Temple's inequality by Wick ordering in two dimensions

(a) A particle in two dimensions has H = −∇² + V with V = y⁴/2 − xy²/5 + x² − xy/10 + 4y² (ħ²/2m = 1). E₀ is its lowest energy. Enclose E₀ from the mean and variance of H in a Gaussian.
(b) As in (a), with V = y⁴/2 − xy²/5 + x² − xy + 4y².

Bounds are rounded outwards (lower ones down, upper ones up), and energy variances are rounded up. Gaps and percentages come from the rounded numbers as printed.

(a) The ground state is unchanged by every reversal of coordinates that keeps V; let E₁ be the next such level. With V₀ = 81x²/100 + 4y²,
  V − V₀ = (1/2)(y² − x/5 − 1/2)² + (17/100)(x − 5y/17 − 5/17)² + (33/68)(y − 1/33)² − 37/264
V₀'s first such excited state is the one that grows as x times its Gaussian, at 9/10 + 2 + 9/5 = 47/10, so E₁ ≥ 47/10 − 37/264 > 9/2 = ρ. If E₁ ≥ ρ, then (H − E₀)(H − ρ) ≥ 0, so a state of mean energy η < ρ and variance σ² gives Temple's bounds η − σ²/(ρ − η) ≤ E₀ ≤ η.

If a Gaussian φ² gives x the variance α, the Wick powers :x²: = x² − α, :x³: = x³ − 3αx and :x⁴: = x⁴ − 6αx² + 3α² are orthogonal, with ⟨(:xⁿ:)²⟩ = n!αⁿ. Mixed powers are their products. In them, the constant term of Hφ/φ is η and the rest gives σ².

Take φ = e^(−x²/2 − y²), with variances (1/2, 1/4). Then
  Hφ/φ = y⁴/2 − xy²/5 − xy/10 + 3
    = (1/2):y⁴: − (1/5):xy²: − (1/10):xy: + (3/4):y²: − (1/20):x: + 99/32
  σ² = (1/2)²(3/32) + (1/5)²(1/16) + (1/10)²(1/8) + (3/4)²(1/8) + (1/20)²(1/2) ≤ 0.0988
with 71% of that from :y²:. So η = 99/32 and E₀ ≥ 99/32 − 0.0988/(9/2 − 99/32) > 3.0234.

Take φ = e^(−x²/2 − 13y²/12), with variances (1/2, 3/13). Then
  Hφ/φ = y⁴/2 − xy²/5 − xy/10 − 25y²/36 + 19/6
    = (1/2):y⁴: − (1/5):xy²: − (1/10):xy: − (1/468):y²: − (3/65):x: + 6259/2028
  σ² = (1/2)²(1944/28561) + (1/5)²(9/169) + (1/10)²(3/26) + (1/468)²(18/169) + (3/65)²(1/2) ≤ 0.0214
with 80% of that from :y⁴:. So η = 6259/2028 and E₀ ≥ 6259/2028 − 0.0214/(9/2 − 6259/2028) > 3.0711.

So 3.0711 ≤ E₀ ≤ 3.0863, a gap of 0.49% of the zero-point energy. Numerically (uncertified) E₀ ≈ 3.08449. On the same scale the lower bounds 3.0234 and 3.0711 miss it by 2.0% and 0.43%, and the upper bounds 3.0938 and 3.0863 by 0.30% and 0.059%.

(b) With V₀ = 16x²/25 + 81y²/25,
  V − V₀ = (1/2)(y² − x/5 − 6/25)² + (17/50)(x − 25y/17 − 6/85)² + (9/34)(y − 2/15)² − 22/625
V₀'s first such excited state is the one that grows as x times its Gaussian, at 4/5 + 9/5 + 8/5 = 21/5, so E₁ ≥ 21/5 − 22/625 > 41/10 = ρ.

Take φ = e^(−x²/2 − y²), with variances (1/2, 1/4). Then
  Hφ/φ = y⁴/2 − xy²/5 − xy + 3
    = (1/2):y⁴: − (1/5):xy²: − :xy: + (3/4):y²: − (1/20):x: + 99/32
  σ² = (1/2)²(3/32) + (1/5)²(1/16) + (1/8) + (3/4)²(1/8) + (1/20)²(1/2) ≤ 0.223
with 56% of that from :xy:. So η = 99/32 and E₀ ≥ 99/32 − 0.223/(41/10 − 99/32) > 2.872.

Take φ = e^(−x²/2 − 9y²/8), with variances (1/2, 2/9). Then
  Hφ/φ = y⁴/2 − xy²/5 − xy − 17y²/16 + 13/4
    = (1/2):y⁴: − (1/5):xy²: − :xy: − (19/48):y²: − (2/45):x: + 667/216
  σ² = (1/2)²(128/2187) + (1/5)²(4/81) + (1/9) + (19/48)²(8/81) + (2/45)²(1/2) ≤ 0.145
with 77% of that from :xy:. So η = 667/216 and E₀ ≥ 667/216 − 0.145/(41/10 − 667/216) > 2.944.

So 2.944 ≤ E₀ ≤ 3.088, a gap of 4.7% of the zero-point energy. Numerically (uncertified) E₀ ≈ 3.0660. On the same scale the lower bounds 2.872 and 2.944 miss it by 6.3% and 4.0%, and the upper bounds 3.094 and 3.088 by 0.91% and 0.72%.